The magnetization curve of the spin-(3/2, ½, 3/2) Heisenberg chain of linked isosceles triangles

Each cell n ∈ ℤ has spins aₙ, bₙ and cₙ of lengths 3/2, ½ and 3/2 (ħ = 1), and

H = H₀ − h Sᶻ_total, with H₀ = Σₙ [aₙ·bₙ + bₙ·cₙ + 1.5 aₙ·cₙ + 0.5 cₙ·aₙ₊₁].

Bound M, the ground state's Sᶻ per cell, for h ≥ 0.

Bounds on energies, M and h are rounded outwards (lower ones down, upper ones up). Widths come from the printed bounds.

Let e(h) be the ground-state energy per cell. At h = 3.6, the translates of

K = a₁·b₁ + b₁·c₁ + 1.5 a₁·c₁ + 0.5 c₁·a₂ − 3 aᶻ₁ − 0.6 aᶻ₂ − 3.6 bᶻ₁ − 3.6 cᶻ₁

add up to H. The lowest sectors of K begin at −8.907 for total Sᶻ = 0 (24 states), −9.466 for 1 (22), −9.792 for 2 (16) and −9.740 for 3 (9). So e(3.6) ≥ −9.792.

Below, L ≤ e comes in the same way from clusters of up to seven spins, with optimized weights. These are separate certificates, which are not printed, and L(3.6) = −9.589 improves on the bound from K. A matrix-product state with ⟨H₀⟩ ≤ ε and magnetization m (both rounded safely) gives e ≤ U = ε − hm, rounded up. Reversing all spins shows that M ≥ 0 for h > 0. A ground state at h is a trial state at h′, so (h′ − h)M ≤ U(h) − L(h′), and the best h′ on each side gives the last column. A cluster certificate proves M = 3.5 for h > 6.501.

h | ε | m | U | L | proved M
0 | −6.152 | 0 | −6.152 | −6.265 | within ±0.57
0.6 | −6.0947 | 0.5 | −6.3947 | −6.508 | 0.21 to 0.73
1.2 | −5.9791 | 0.6038 | −6.7036 | −6.827 | 0.36 to 0.95
1.8 | −5.5803 | 0.8695 | −7.1454 | −7.272 | 0.53 to 1.22
2.4 | −4.9793 | 1.1551 | −7.7515 | −7.872 | 0.79 to 1.50
3 | −4.1697 | 1.455 | −8.5347 | −8.647 | 1.10 to 1.76
3.6 | −3.2199 | 1.7419 | −9.4907 | −9.589 | 1.40 to 2.05
4.2 | −2.0195 | 2.0496 | −10.6278 | −10.715 | 1.73 to 2.35
4.8 | −0.5356 | 2.379 | −11.9548 | −12.037 | 2.06 to 2.64
5.4 | 0.8501 | 2.6502 | −13.4609 | −13.536 | 2.37 to 2.91
6 | 2.8708 | 3.0046 | −15.1568 | −15.202 | 2.70 to 3.24
6.6 | 6 | 3.5 | −17.1 | −17.1 | 3.5

The trial magnetization rises at every step of this grid until it saturates.

At h = 3, the rows 2.4 and 3.6 give (−7.872 + 8.5347)/0.6 ≤ M ≤ (−8.5347 + 9.589)/0.6. That interval depends on the cluster (a run of sites in the order a₁, b₁, c₁, a₂, …) as follows. The row a₁…a₂ beats the −9.792 of K on the same cluster, because K has simple weights in place of the optimal ones.

best of up to three clusters of each length, by the sum of both L | L(2.4) | L(3.6) | M(3) | width, as a part of saturation | time
a₁…a₂ | −8.161 | −9.774 | 0.62 to 2.07 | 41% | 0.1 s
c₁…a₃ | −7.97 | −9.658 | 0.94 to 1.88 | 27% | 0.3 s
a₁…c₂ | −7.936 | −9.624 | 0.99 to 1.82 | 24% | 0.5 s
first table (up to 7 spins) | −7.872 | −9.589 | 1.10 to 1.76 | 19% | 3 s

The rounded table can't prove an exactly flat plateau, but it limits how wide one can be. A state of magnetization M has ⟨H₀⟩ ≥ L + hM for every row of the first table. To be a ground state it must lie at or below every trial energy, which is possible only between the fields listed here for chosen values of M.

M | ⟨H₀⟩ ≥ | lowest h | highest h
1/2 | −6.208 | 0 | (−5.5803 + 6.208)/(0.8695 − 0.5) ≤ 1.70
3/2 | −4.147 | (−4.147 + 4.9793)/(1.5 − 1.1551) ≥ 2.41 | (−3.2199 + 4.147)/(1.7419 − 1.5) ≤ 3.84
5/2 | −0.036 | (−0.036 + 2.0195)/(2.5 − 2.0496) ≥ 4.40 | (2.8708 + 0.036)/(3.0046 − 2.5) ≤ 5.77